# Squares that vanish on the high-spin state: the two half-filled orbitals of the triplet [NH]OC1=N[CH]1 with its N4–C5 bond stretched to 1.70 Å

The triplet C₂H₂N₂O (SMILES [NH]OC1=N[CH]1, with its heavy atoms numbered from the left), with its N4–C5 bond stretched from 1.49 to 1.70 Å. We keep 2 electrons in 2 localized ROHF/6-31G orbitals of the triplet, and freeze the other 34. Half filled in the mean field: 1 = p(N1), 2 = π*(N4–C5).

H = Σ h_pq E_pq + ½ Σ (pq|rs) (E_pq E_rs − δ_qr E_ps), where E_pq = a†_p↑ a_q↑ + a†_p↓ a_q↓. It is defined by these rounded integrals, in millihartree, with h_pq = h_qp and (pq|rs) = (qp|rs) = (rs|pq). Any others are zero.
h11 = −659, h22 = −544, h12 = 5
(11|11) = 646, (11|22) = 154, (22|22) = 501
(12|12) = 2
(11|12) = −11, (22|12) = −2

Proved bounds are rounded outwards. Means, estimates and other approximate numbers below are rounded one at a time, so a list of them can miss its exact total in the last digit, and one that shows as zero may just be small.

The determinant |↑↑⟩, with every spin up, is the only one with its spin, so it is an exact eigenstate. Its energy is E₀ = −659 − 544 + 154 − 2 = −1051. Is it the lowest state of 2 electrons, and by how much? The aim is to decide that by writing H − E₀ as a sum of squares |A|² = A†A with nothing left over.

Diagonalizing in floating point finds no lower state, so try to prove that there is none.

## Which squares can appear

The squares must add up to zero in this state, so each A must annihilate it. Write E12 for E_pq with p = 1 and q = 2, n1 = E11 and T12 = E12 + E21. The state has no singlet pair to remove and no room to add one, so P_pp = a_p↓ a_p↑ and P_pq = a_q↓ a_p↑ + a_p↓ a_q↑ annihilate it, and so do their adjoints. No electron can move either, so E_pq − δ_pq annihilates it too. Operators that remove a triplet pair don't, so the repulsion of triplet pairs has to be disposed of in some other way. Between the pairs pq and rs it is (pr|qs) − (ps|qr), with the lower triangle
12: 152

## Cancelling the triplet repulsion

Each electron has one partner, so for any symmetric matrix λ we may subtract λ(1) + λ(2) from the repulsion of every pair if we add λ to h. With one triplet pair, half its repulsion on the diagonal of λ cancels it:
λ11 = 76, λ22 = 76

What remains is H − E₀ = Σ M_xy P_x†P_y + f. Between the pairs pq and rs, M is half of (pr|qs) + (ps|qr) for the shifted repulsion:
P11: 494
P22: 2, 349
P12: −11, −2, 2
The one-electron part f vanishes in the high-spin state. With its highest level taken as zero, it is
f = 115 − 115 n1 + 5 T12

## Paying for the one-electron part

Let N_s = Σ |P_pp|² + ½ Σ_{p<q} |P_pq|² count the singlet pairs. It equals (2 − S(S + 1))/2 for total spin S, and so does the same sum for the adjoints. Call the margin of a matrix the largest γ for which its quadratic form is still a sum of squares after subtracting γ N_s. It is the lowest eigenvalue between normalized pairs, which we round down and check exactly. M has the margin 3.4, but f favours pairing the electrons in its lowest eigenvectors, and has to be paid for first.

The squares of the adjoints supply one-electron terms. For different p, q and r,
P_pp P_pp† − P_pp† P_pp = 1 − n_p
P_pq P_pq† − P_pq† P_pq = 2 − n_p − n_q
P_pq P_pp† − P_pp† P_pq = −E_pq
So look for a symmetric Q with Σ Q_xy (P_y P_x† − P_x† P_y) = f, up to a multiple of the fixed number of electrons. Then what remains is Σ Q_xy P_y P_x† + Σ (M − Q)_xy P_x†P_y. The simplest solution pays for each level with its own P_pp, and for each hop with the P_pp of the lower of its two orbitals:
Q(P11, P11) = 115, Q(P11, P12) = −5
Q has the margin −0.5 and M − Q has 3.7, so H − E₀ ≥ 3.2 N_s.

There are more unknowns than equations, so the other pairs can share the load. A numerical search for the largest total margin reaches about 3.4 (computed, not proved), and its rounded Q gains nothing over the simplest solution, so we keep the simplest one.

## Result

So it is proved that the multiplet with S = 1 is the only ground state of this Hamiltonian, as Hund's first rule would suggest, with the energy −1051 exactly, and that every other spin lies above it by at least the amount in the table. Only these orbitals take part, and they were optimized for one spin, so this doesn't settle the molecule's own spin.
The last column comes from diagonalizing in floating point, and isn't part of the proof.

| S | N_s | lower bound on its energy minus E₀ | computed |
| --- | --- | --- | --- |
| 0 | 1 | 3.2 | 3.8 |

# The same method for the three half-filled orbitals of VO(CO)₂, taken as a quartet

VO(CO)₂, trigonal planar at the metal. It lies in the xy plane. Bond lengths in Å: V–C3, V–C5 1.92; C3–O4, C5–O6 1.15. We keep 3 electrons in 3 localized ROHF/def2-SVP orbitals of the quartet, and freeze the other 56. Half filled in the mean field: 1 = dyz(V), 2 = dz²(V), 3 = σ(C3–V–C5).

H = Σ h_pq E_pq + ½ Σ (pq|rs) (E_pq E_rs − δ_qr E_ps), where E_pq = a†_p↑ a_q↑ + a†_p↓ a_q↓. It is defined by these rounded integrals, in millihartree, with h_pq = h_qp and (pq|rs) = (qp|rs) = (rs|pq). Any others are zero.
h11 = −1413, h22 = −1378, h33 = −979, h23 = −8
(11|11) = 655, (11|22) = 618, (11|33) = 360, (22|22) = 649, (22|33) = 351, (33|33) = 312
(12|12) = 17, (13|13) = 8, (23|23) = 9
(11|23) = −4, (22|23) = −10, (33|23) = 2
(12|13) = −4

The determinant |↑↑↑⟩, with every spin up, is the only one with its spin, so it is an exact eigenstate. Its energy is E₀ = −1413 − 1378 − 979 + 618 + 360 + 351 − 17 − 8 − 9 = −2475. Is it the lowest state of 3 electrons, and by how much? The aim is to decide that by writing H − E₀ as a sum of squares |A|² = A†A with nothing left over.

Diagonalizing in floating point finds no lower state, so try to prove that there is none.

## Which squares can appear

The state has no singlet pair to remove and no room to add one, so P_pp = a_p↓ a_p↑ and P_pq = a_q↓ a_p↑ + a_p↓ a_q↑ annihilate it, and so do their adjoints. Operators that remove a triplet pair don't, so the repulsion of triplet pairs has to be disposed of in some other way. Between the pairs pq and rs it is (pr|qs) − (ps|qr), with the lower triangle
12: 601
13: 0, 352
23: 0, 0, 342

## Cancelling the triplet repulsion

Each electron has two partners, so for any symmetric matrix λ we may subtract λ(1) + λ(2) from the repulsion of every pair if we add 2 λ to h. With three orbitals, λ has just as many elements as the triplet matrix, and cancels it exactly. The diagonal needs λ_pp + λ_qq = (pp|qq) − (pq|pq), and the rest λ_pq = (pq|rr) − (pr|rq), where r is the third orbital:
λ11 = 305.5, λ22 = 295.5, λ33 = 46.5

What remains is H − E₀ = Σ M_xy P_x†P_y + f. Between the pairs pq and rs, M is half of (pr|qs) + (ps|qr) for the shifted repulsion:
P11: 44
P22: 17, 58
P33: 8, 9, 219
P12: 0, 0, 0, 17
P13: 0, 0, 0, −4, 8
P23: −4, −10, 2, 0, 0, 9
The one-electron part f vanishes in the high-spin state. With its highest level taken as zero, it is
f = 114 − 15 n1 − 99 n3 − 8 T23

## Paying for the one-electron part

Let N_s = Σ |P_pp|² + ½ Σ_{p<q} |P_pq|² count the singlet pairs. It equals (3.75 − S(S + 1))/2 for total spin S, and so does the same sum for the adjoints. M has the margin 12.9, but f favours pairing the electrons in its lowest eigenvectors, and has to be paid for first.

For different p, q and r,
P_pp P_pp† − P_pp† P_pp = 1 − n_p
P_pq P_pq† − P_pq† P_pq = 2 − n_p − n_q
P_pq P_pp† − P_pp† P_pq = −E_pq
P_rq P_rp† − P_rp† P_rq = −E_pq
The simplest solution pays for each level with its own P_pp, and for each hop with the P_pp of the lower of its two orbitals:
Q(P11, P11) = 15, Q(P33, P33) = 99, Q(P33, P23) = 8
Q has the margin −1.3 and M − Q has 12.9, so H − E₀ ≥ 11.6 N_s.

A numerical search for the largest total margin reaches about 13.0 (computed, not proved), and its rounded Q gains only 0.2 over the simplest solution, so we keep the simplest one.

## Result

So it is proved that the multiplet with S = 3/2 is the only ground state of this Hamiltonian, as Hund's first rule would suggest, with the energy −2475 exactly, and that every other spin lies above it by at least the amount in the table. Only these orbitals take part, and they were optimized for one spin, so this doesn't settle the molecule's own spin.
The last column comes from diagonalizing in floating point, and isn't part of the proof.

| S | N_s | lower bound on its energy minus E₀ | computed |
| --- | --- | --- | --- |
| 1/2 | 1.5 | 17.4 | 20.4 |

# The same method for the three half-filled orbitals of VO(CO)₂ with its V–C5 bond stretched to 3.60 Å, taken as a quartet

VO(CO)₂, trigonal planar at the metal, with its V–C5 bond stretched from 1.92 to 3.60 Å. It lies in the xy plane. Bond lengths in Å: V–C3 1.92; C3–O4, C5–O6 1.15. We keep 3 electrons in 3 localized ROHF/def2-SVP orbitals of the quartet, and freeze the other 56. Half filled in the mean field: 1 = dyz(V), 2 = dz²(V), 3 = dx²−y²(V) − p(C3) + p(O4).

H = Σ h_pq E_pq + ½ Σ (pq|rs) (E_pq E_rs − δ_qr E_ps), where E_pq = a†_p↑ a_q↑ + a†_p↓ a_q↓. It is defined by these rounded integrals, in millihartree, with h_pq = h_qp and (pq|rs) = (qp|rs) = (rs|pq). Any others are zero.
h11 = −1467, h22 = −1445, h33 = −980, h23 = −18
(11|11) = 696, (11|22) = 659, (11|33) = 370, (22|22) = 692, (22|33) = 361, (33|33) = 355
(12|12) = 18, (13|13) = 10, (23|23) = 9
(11|23) = 2, (22|23) = −3, (33|23) = 7
(12|13) = −2

The determinant |↑↑↑⟩, with every spin up, is the only one with its spin, so it is an exact eigenstate. Its energy is E₀ = −1467 − 1445 − 980 + 659 + 370 + 361 − 18 − 10 − 9 = −2539. Is it the lowest state of 3 electrons, and by how much? The aim is to decide that by writing H − E₀ as a sum of squares |A|² = A†A with nothing left over.

Diagonalizing in floating point finds no lower state, so try to prove that there is none.

## Which squares can appear

The state has no singlet pair to remove and no room to add one, so P_pp = a_p↓ a_p↑ and P_pq = a_q↓ a_p↑ + a_p↓ a_q↑ annihilate it, and so do their adjoints. Operators that remove a triplet pair don't, so the repulsion of triplet pairs has to be disposed of in some other way. Between the pairs pq and rs it is (pr|qs) − (ps|qr), with the lower triangle
12: 641
13: 4, 360
23: 0, 0, 352

## Cancelling the triplet repulsion

Each electron has two partners, so for any symmetric matrix λ we may subtract λ(1) + λ(2) from the repulsion of every pair if we add 2 λ to h. The diagonal needs λ_pp + λ_qq = (pp|qq) − (pq|pq), and the rest λ_pq = (pq|rr) − (pr|rq), where r is the third orbital:
λ11 = 324.5, λ22 = 316.5, λ33 = 35.5, λ23 = 4

What remains is H − E₀ = Σ M_xy P_x†P_y + f. Between the pairs pq and rs, M is half of (pr|qs) + (ps|qr) for the shifted repulsion:
P11: 47
P22: 18, 59
P33: 10, 9, 284
P12: 0, 0, 0, 18
P13: 0, 0, 0, −2, 10
P23: −2, −7, 3, 0, 0, 9
The one-electron part f vanishes in the high-spin state. With its highest level taken as zero, it is
f = 103 − 6 n1 − 97 n3 − 10 T23

## Paying for the one-electron part

Let N_s = Σ |P_pp|² + ½ Σ_{p<q} |P_pq|² count the singlet pairs. It equals (3.75 − S(S + 1))/2 for total spin S, and so does the same sum for the adjoints. M has the margin 15.5, but f favours pairing the electrons in its lowest eigenvectors, and has to be paid for first.

The simplest solution pays for each level with its own P_pp, and for each hop with the P_pp of the lower of its two orbitals:
Q(P11, P11) = 6, Q(P33, P33) = 97, Q(P33, P23) = 10
Q has the margin −2.1 and M − Q has 15.2, so H − E₀ ≥ 13.1 N_s.

A numerical search for the largest total margin reaches about 14.5 (computed, not proved), and its rounded Q gains nothing over the simplest solution, so we keep the simplest one.

## Result

So it is proved that the multiplet with S = 3/2 is the only ground state of this Hamiltonian, as Hund's first rule would suggest, with the energy −2539 exactly, and that every other spin lies above it by at least the amount in the table. Only these orbitals take part, and they were optimized for one spin, so this doesn't settle the molecule's own spin.
The last column comes from diagonalizing in floating point, and isn't part of the proof.

| S | N_s | lower bound on its energy minus E₀ | computed |
| --- | --- | --- | --- |
| 1/2 | 1.5 | 19.65 | 24.2 |

# The same method for the three half-filled orbitals of CoFH₂⁻, taken as a quartet

CoFH₂⁻, trigonal planar at the metal. It lies in the yz plane. Bond lengths in Å: Co–H3, Co–H4 1.55. We keep 3 electrons in 3 localized ROHF/def2-SVP orbitals of the quartet, and freeze the other 36. Half filled in the mean field: 1 = dxz(Co), 2 = dx²−y²(Co), 3 = dyz(Co).

H = Σ h_pq E_pq + ½ Σ (pq|rs) (E_pq E_rs − δ_qr E_ps), where E_pq = a†_p↑ a_q↑ + a†_p↓ a_q↓. It is defined by these rounded integrals, in millihartree, with h_pq = h_qp and (pq|rs) = (qp|rs) = (rs|pq). Any others are zero.
h11 = −2129, h22 = −2119, h33 = −2097
(11|11) = 981, (11|22) = 879, (11|33) = 880, (22|22) = 944, (22|33) = 876, (33|33) = 928
(12|12) = 41, (13|13) = 36, (23|23) = 31

The determinant |↑↑↑⟩, with every spin up, is the only one with its spin, so it is an exact eigenstate. Its energy is E₀ = −2129 − 2119 − 2097 + 879 + 880 + 876 − 41 − 36 − 31 = −3818. Is it the lowest state of 3 electrons, and by how much? The aim is to decide that by writing H − E₀ as a sum of squares |A|² = A†A with nothing left over.

Diagonalizing in floating point finds no lower state, so try to prove that there is none.

## Which squares can appear

The state has no singlet pair to remove and no room to add one, so P_pp = a_p↓ a_p↑ and P_pq = a_q↓ a_p↑ + a_p↓ a_q↑ annihilate it, and so do their adjoints. Operators that remove a triplet pair don't, so the repulsion of triplet pairs has to be disposed of in some other way. Between the pairs pq and rs it is (pr|qs) − (ps|qr), with the lower triangle
12: 838
13: 0, 844
23: 0, 0, 845

## Cancelling the triplet repulsion

Each electron has two partners, so for any symmetric matrix λ we may subtract λ(1) + λ(2) from the repulsion of every pair if we add 2 λ to h. The diagonal needs λ_pp + λ_qq = (pp|qq) − (pq|pq), and the rest λ_pq = (pq|rr) − (pr|rq), where r is the third orbital:
λ11 = 418.5, λ22 = 419.5, λ33 = 425.5

What remains is H − E₀ = Σ M_xy P_x†P_y + f. Between the pairs pq and rs, M is half of (pr|qs) + (ps|qr) for the shifted repulsion:
P11: 144
P22: 41, 105
P33: 36, 31, 77
P12: 0, 0, 0, 41
P13: 0, 0, 0, 0, 36
P23: 0, 0, 0, 0, 0, 31
The one-electron part f vanishes in the high-spin state. With its highest level taken as zero, it is
f = 80 − 46 n1 − 34 n2

## Paying for the one-electron part

Let N_s = Σ |P_pp|² + ½ Σ_{p<q} |P_pq|² count the singlet pairs. It equals (3.75 − S(S + 1))/2 for total spin S, and so does the same sum for the adjoints. M has the margin 55.6, but f favours pairing the electrons in its lowest eigenvectors, and has to be paid for first.

The simplest solution pays for each level with its own P_pp, and for each hop with the P_pp of the lower of its two orbitals:
Q(P11, P11) = 46, Q(P22, P22) = 34
Q has the margin 0 and M − Q has 39.9, so H − E₀ ≥ 39.9 N_s.

A numerical search for the largest total margin reaches about 55.6 (computed, not proved), and its rounded Q is
Q(P11, P11) = 43, Q(P22, P22) = 31, Q(P33, P33) = 10, Q(P12, P12) = 13, Q(P11, P22) = 12, Q(P11, P33) = 14, Q(P22, P33) = 17
Q has the margin −0.7 and M − Q has 55.5, so H − E₀ ≥ 54.8 N_s.

## Result

So it is proved that the multiplet with S = 3/2 is the only ground state of this Hamiltonian, as Hund's first rule would suggest, with the energy −3818 exactly, and that every other spin lies above it by at least the amount in the table. Only these orbitals take part, and they were optimized for one spin, so this doesn't settle the molecule's own spin.
The last column comes from diagonalizing in floating point, and isn't part of the proof.

| S | N_s | lower bound on its energy minus E₀ | computed |
| --- | --- | --- | --- |
| 1/2 | 1.5 | 82.2 | 93.9 |

# The same method for the three half-filled orbitals of CoFH₂⁻ with its Co–F bond stretched to 2.10 Å, taken as a quartet

CoFH₂⁻, trigonal planar at the metal, with its Co–F bond stretched from 1.81 to 2.10 Å. It lies in the yz plane. Bond lengths in Å: Co–H3, Co–H4 1.55. We keep 3 electrons in 3 localized ROHF/def2-SVP orbitals of the quartet, and freeze the other 36. Half filled in the mean field: 1 = dxz(Co), 2 = dx²−y²(Co), 3 = dyz(Co).

H = Σ h_pq E_pq + ½ Σ (pq|rs) (E_pq E_rs − δ_qr E_ps), where E_pq = a†_p↑ a_q↑ + a†_p↓ a_q↓. It is defined by these rounded integrals, in millihartree, with h_pq = h_qp and (pq|rs) = (qp|rs) = (rs|pq). Any others are zero.
h11 = −2165, h22 = −2144, h33 = −2119
(11|11) = 984, (11|22) = 883, (11|33) = 882, (22|22) = 945, (22|33) = 873, (33|33) = 929
(12|12) = 40, (13|13) = 36, (23|23) = 32

The determinant |↑↑↑⟩, with every spin up, is the only one with its spin, so it is an exact eigenstate. Its energy is E₀ = −2165 − 2144 − 2119 + 883 + 882 + 873 − 40 − 36 − 32 = −3898. Is it the lowest state of 3 electrons, and by how much? The aim is to decide that by writing H − E₀ as a sum of squares |A|² = A†A with nothing left over.

Diagonalizing in floating point finds no lower state, so try to prove that there is none.

## Which squares can appear

The state has no singlet pair to remove and no room to add one, so P_pp = a_p↓ a_p↑ and P_pq = a_q↓ a_p↑ + a_p↓ a_q↑ annihilate it, and so do their adjoints. Operators that remove a triplet pair don't, so the repulsion of triplet pairs has to be disposed of in some other way. Between the pairs pq and rs it is (pr|qs) − (ps|qr), with the lower triangle
12: 843
13: 0, 846
23: 0, 0, 841

## Cancelling the triplet repulsion

Each electron has two partners, so for any symmetric matrix λ we may subtract λ(1) + λ(2) from the repulsion of every pair if we add 2 λ to h. The diagonal needs λ_pp + λ_qq = (pp|qq) − (pq|pq), and the rest λ_pq = (pq|rr) − (pr|rq), where r is the third orbital:
λ11 = 424, λ22 = 419, λ33 = 422

What remains is H − E₀ = Σ M_xy P_x†P_y + f. Between the pairs pq and rs, M is half of (pr|qs) + (ps|qr) for the shifted repulsion:
P11: 136
P22: 40, 107
P33: 36, 32, 85
P12: 0, 0, 0, 40
P13: 0, 0, 0, 0, 36
P23: 0, 0, 0, 0, 0, 32
The one-electron part f vanishes in the high-spin state. With its highest level taken as zero, it is
f = 73 − 42 n1 − 31 n2

## Paying for the one-electron part

Let N_s = Σ |P_pp|² + ½ Σ_{p<q} |P_pq|² count the singlet pairs. It equals (3.75 − S(S + 1))/2 for total spin S, and so does the same sum for the adjoints. M has the margin 61, but f favours pairing the electrons in its lowest eigenvectors, and has to be paid for first.

The simplest solution pays for each level with its own P_pp, and for each hop with the P_pp of the lower of its two orbitals:
Q(P11, P11) = 42, Q(P22, P22) = 31
Q has the margin 0 and M − Q has 43.5, so H − E₀ ≥ 43.5 N_s.

A numerical search for the largest total margin reaches about 61.1 (computed, not proved), and its rounded Q is
Q(P11, P11) = 52, Q(P22, P22) = 41, Q(P33, P33) = 19, Q(P12, P12) = 9, Q(P11, P22) = 28, Q(P11, P33) = 25, Q(P22, P33) = 26
Q has the margin 0 and M − Q has 59.8, so H − E₀ ≥ 59.8 N_s.

## Result

So it is proved that the multiplet with S = 3/2 is the only ground state of this Hamiltonian, as Hund's first rule would suggest, with the energy −3898 exactly, and that every other spin lies above it by at least the amount in the table. Only these orbitals take part, and they were optimized for one spin, so this doesn't settle the molecule's own spin.
The last column comes from diagonalizing in floating point, and isn't part of the proof.

| S | N_s | lower bound on its energy minus E₀ | computed |
| --- | --- | --- | --- |
| 1/2 | 1.5 | 89.7 | 97.3 |

# The same method for the three half-filled orbitals of CoFH₂⁻ with its Co–F bond stretched to 3.45 Å, taken as a quartet

CoFH₂⁻, trigonal planar at the metal, with its Co–F bond stretched from 1.81 to 3.45 Å. It lies in the yz plane. Bond lengths in Å: Co–H3, Co–H4 1.55. We keep 3 electrons in 3 localized ROHF/def2-SVP orbitals of the quartet, and freeze the other 36. Half filled in the mean field: 1 = dxz(Co), 2 = dx²−y²(Co), 3 = dyz(Co).

H = Σ h_pq E_pq + ½ Σ (pq|rs) (E_pq E_rs − δ_qr E_ps), where E_pq = a†_p↑ a_q↑ + a†_p↓ a_q↓. It is defined by these rounded integrals, in millihartree, with h_pq = h_qp and (pq|rs) = (qp|rs) = (rs|pq). Any others are zero.
h11 = −2262, h22 = −2225, h33 = −2191
(11|11) = 985, (11|22) = 886, (11|33) = 878, (22|22) = 944, (22|33) = 865, (33|33) = 920
(12|12) = 39, (13|13) = 36, (23|23) = 34

The determinant |↑↑↑⟩, with every spin up, is the only one with its spin, so it is an exact eigenstate. Its energy is E₀ = −2262 − 2225 − 2191 + 886 + 878 + 865 − 39 − 36 − 34 = −4158. Is it the lowest state of 3 electrons, and by how much? The aim is to decide that by writing H − E₀ as a sum of squares |A|² = A†A with nothing left over.

Diagonalizing in floating point finds no lower state, so try to prove that there is none.

## Which squares can appear

The state has no singlet pair to remove and no room to add one, so P_pp = a_p↓ a_p↑ and P_pq = a_q↓ a_p↑ + a_p↓ a_q↑ annihilate it, and so do their adjoints. Operators that remove a triplet pair don't, so the repulsion of triplet pairs has to be disposed of in some other way. Between the pairs pq and rs it is (pr|qs) − (ps|qr), with the lower triangle
12: 847
13: 0, 842
23: 0, 0, 831

## Cancelling the triplet repulsion

Each electron has two partners, so for any symmetric matrix λ we may subtract λ(1) + λ(2) from the repulsion of every pair if we add 2 λ to h. The diagonal needs λ_pp + λ_qq = (pp|qq) − (pq|pq), and the rest λ_pq = (pq|rr) − (pr|rq), where r is the third orbital:
λ11 = 429, λ22 = 418, λ33 = 413

What remains is H − E₀ = Σ M_xy P_x†P_y + f. Between the pairs pq and rs, M is half of (pr|qs) + (ps|qr) for the shifted repulsion:
P11: 127
P22: 39, 108
P33: 36, 34, 94
P12: 0, 0, 0, 39
P13: 0, 0, 0, 0, 36
P23: 0, 0, 0, 0, 0, 34
The one-electron part f vanishes in the high-spin state. With its highest level taken as zero, it is
f = 63 − 39 n1 − 24 n2

## Paying for the one-electron part

Let N_s = Σ |P_pp|² + ½ Σ_{p<q} |P_pq|² count the singlet pairs. It equals (3.75 − S(S + 1))/2 for total spin S, and so does the same sum for the adjoints. M has the margin 65.7, but f favours pairing the electrons in its lowest eigenvectors, and has to be paid for first.

The simplest solution pays for each level with its own P_pp, and for each hop with the P_pp of the lower of its two orbitals:
Q(P11, P11) = 39, Q(P22, P22) = 24
Q has the margin 0 and M − Q has 46.9, so H − E₀ ≥ 46.9 N_s.

A numerical search for the largest total margin reaches about 65.0 (computed, not proved), and its rounded Q is
Q(P11, P11) = 54, Q(P22, P22) = 39, Q(P33, P33) = 21, Q(P12, P12) = 6, Q(P11, P22) = 33, Q(P11, P33) = 28, Q(P22, P33) = 28
Q has the margin 0 and M − Q has 64.6, so H − E₀ ≥ 64.6 N_s.

## Result

So it is proved that the multiplet with S = 3/2 is the only ground state of this Hamiltonian, as Hund's first rule would suggest, with the energy −4158 exactly, and that every other spin lies above it by at least the amount in the table. Only these orbitals take part, and they were optimized for one spin, so this doesn't settle the molecule's own spin.
The last column comes from diagonalizing in floating point, and isn't part of the proof.

| S | N_s | lower bound on its energy minus E₀ | computed |
| --- | --- | --- | --- |
| 1/2 | 1.5 | 96.9 | 101.1 |